Ground-state bootstrap of a loop of three Josephson junctions

Superconducting islands 1 and 2 and the ground, 0, are joined by the junctions 1–0 (two pairs at a time), 1–2 (flux phase π) and 2–0. A junction of the default area, 1, has capacitance C and Josephson energy 2, in units of e²/2C. A further capacitance 2C joins each of 1–0 and 2–0. H = 4nᵀc⁻¹n + V, where c is the capacitance matrix in units of C, nⱼ = −i ∂/∂φⱼ counts Cooper pairs, with no cut-off, and
  V = −2 cos φ₂ − 2 cos 2φ₁ + 2 cos(φ₁ − φ₂).
Bound the ground energy E₀ on both sides.

Bounds, including derived ones, are rounded outwards (lower ones down, upper ones up). Gaps and growth factors come from the printed numbers.

Here c = [4, −1; −1, 4], so the charging energy is (16n₁² + 8n₁n₂ + 16n₂²)/15. The ground state is invariant under (φ₁, φ₂) → (−φ₁, −φ₂). For an angle θ, write i[H, θ] = 2κm with [θ, m] = i, and V′ = i[m, V]. The stationarity of m sin tθ is the recursion 2κt⟨m cos tθ m⟩ = ⟨V′ sin tθ⟩ − ½κt³⟨cos tθ⟩. For instance, at t = 1:
  θ = 2φ₁: κ = 64/15, m = 0.5n₁ + 0.125n₂, V′ = 0.25 sin φ₂ + 2 sin 2φ₁ − 0.75 sin(φ₁ − φ₂)
    ⟨m cos θ m⟩ = (120 − 256⟨cos 2φ₁⟩ − 45⟨cos(φ₁ + φ₂)⟩ − 15⟨cos(2φ₁ + φ₂)⟩ + 15⟨cos(2φ₁ − φ₂)⟩ − 120⟨cos 4φ₁⟩ + 45⟨cos(3φ₁ − φ₂)⟩)/1024
  θ = φ₁ − φ₂: κ = 1.6, m = 0.5n₁ − 0.5n₂, V′ = −sin φ₂ + 2 sin 2φ₁ − 2 sin(φ₁ − φ₂)
    ⟨m cos θ m⟩ = (−10 + 5⟨cos φ₁⟩ + 10⟨cos(φ₁ + φ₂)⟩ − 8⟨cos(φ₁ − φ₂)⟩ − 5⟨cos(φ₁ − 2φ₂)⟩ − 10⟨cos(3φ₁ − φ₂)⟩ + 10⟨cos(2φ₁ − 2φ₂)⟩)/32
  θ = φ₂: κ = 16/15, m = 0.25n₁ + n₂, V′ = 2 sin φ₂ + sin 2φ₁ + 1.5 sin(φ₁ − φ₂)
    ⟨m cos θ m⟩ = (60 − 45⟨cos φ₁⟩ − 32⟨cos φ₂⟩ − 60⟨cos 2φ₂⟩ − 30⟨cos(2φ₁ + φ₂)⟩ + 30⟨cos(2φ₁ − φ₂)⟩ + 45⟨cos(φ₁ − 2φ₂)⟩)/128

For a real periodic F, H is the local energy ε = (H exp F)/exp F plus a positive form in the operators ∂ⱼ − ∂ⱼF. Take
  F = 0.8 cos φ₂ + 0.3 cos 2φ₁ − 0.5 cos(φ₁ − φ₂)
  ∂₁F = −0.6 sin 2φ₁ + 0.5 sin(φ₁ − φ₂)
  ∂₂F = −0.8 sin φ₂ − 0.5 sin(φ₁ − φ₂)
  ε = (−275 + 120 cos φ₁ − 430 cos φ₂ − 270 cos 2φ₁ + 90 cos(φ₁ + φ₂) + 450 cos(φ₁ − φ₂) + 128 cos 2φ₂ + 48 cos(2φ₁ + φ₂) − 48 cos(2φ₁ − φ₂) − 120 cos(φ₁ − 2φ₂) + 72 cos 4φ₁ − 90 cos(3φ₁ − φ₂) + 75 cos(2φ₁ − 2φ₂))/375
A sum of squares proves ε ≥ −3.3, so E₀ ≥ −3.3. With more harmonics,
  F = −0.74 cos φ₁ + 1.04 cos φ₂ + 0.17 cos 2φ₁ − 0.53 cos(φ₁ − φ₂) − 0.03 cos 2φ₂ + 0.03 cos(φ₁ − 2φ₂)
  ε = (−43467 − 2874 cos φ₁ − 41239 cos φ₂ − 36848 cos 2φ₁ − 3244 cos(φ₁ + φ₂) + 48712 cos(φ₁ − φ₂) + 17276 cos 2φ₂ − 10064 cos 3φ₁ + 3536 cos(2φ₁ + φ₂) + 8230 cos(2φ₁ − φ₂) + 240 cos(φ₁ + 2φ₂) − 12180 cos(φ₁ − 2φ₂) − 2496 cos 3φ₂ + 2312 cos 4φ₁ − 5406 cos(3φ₁ − φ₂) − 204 cos(2φ₁ + 2φ₂) + 8187 cos(2φ₁ − 2φ₂) + 3138 cos(φ₁ − 3φ₂) + 72 cos 4φ₂ + 204 cos(3φ₁ − 2φ₂) − 1431 cos(2φ₁ − 3φ₂) − 126 cos(φ₁ − 4φ₂) + 72 cos(2φ₁ − 4φ₂))/37500
Now ε ≥ −2.98, so E₀ ≥ −2.98.

At level L, an operator O combines products of up to L of V's exponentials, and of up to L − 1 with one nⱼ. Every state has ⟨O†O⟩ ≥ 0, and the ground state is stationary and has ⟨O†[H, O]⟩ ≥ 0 too. The least and greatest ⟨H⟩ that they allow bound E₀, by exactly checked semidefinite duals. The gap is from the lower bound to the best trial energy, relative to the energy gained from V, −E₀ ≈ 2.75.

L | operators | lower, from ⟨O†O⟩ alone | lower | upper | gap | seconds
1 | 9 | −3.25 | −3.10 | none | 0.13 | 0.05
2 | 39 | −2.7556 | −2.7500 | −0.23 | 0.0010 | 0.5
3 | 103 | −2.7485 | −2.747239 | −1.57 | 1.6×10⁻⁵ | 13

Trial states give E₀ ≤ −2.60 (a product state) and E₀ ≤ −2.747194 (all |nⱼ| ≤ 15). With constraints left out at level 2:

restriction | lower | distance from the best trial energy grows by
no exponential multiplies an nⱼ | −2.776 | ×10
only multiples of one term's angle | −2.771 | ×8.5
no product of two exponentials | −2.793 | ×16
no new operator uses 2φ₁ | −2.769 | ×7.8
no new operator uses φ₁ − φ₂ | −2.795 | ×17

The constraints bound other means too. The last two columns are uncertified.

mean of | certified at level 2, with ⟨H⟩ ≤ the trial energy | an optimum of ⟨O†O⟩ ≥ 0 at level 1 | product state
cos 2φ₁ | [0.5131, 0.5212] | 0.57 | 0.54
cos(φ₁ − φ₂) | [−0.7617, −0.7520] | −0.76 | −0.69
cos φ₂ | [0.7936, 0.8006] | 0.79 | 0.81
n₁² | [0.789, 0.819] | 0.54 | 0.79
n₁n₂ | [−0.2233, −0.2140] | −0.17 | 0 within 10⁻⁴
n₂² | [0.608, 0.623] | 0.48 | 0.59

O = −sin φ₂ has zero mean, ⟨O[H, O]⟩ ≤ 0.754 and ⟨O²⟩ ≥ 0.293, so E₁ − E₀ ≤ 2.574 (diagonalization gives 2.314). Second-order perturbation theory gives −3.594, which is provably too low. The harmonic approximation min V + ½Σω, with min V ≈ −6 and ω ≈ 2.77, 4.48, gives −2.375, which is provably too high.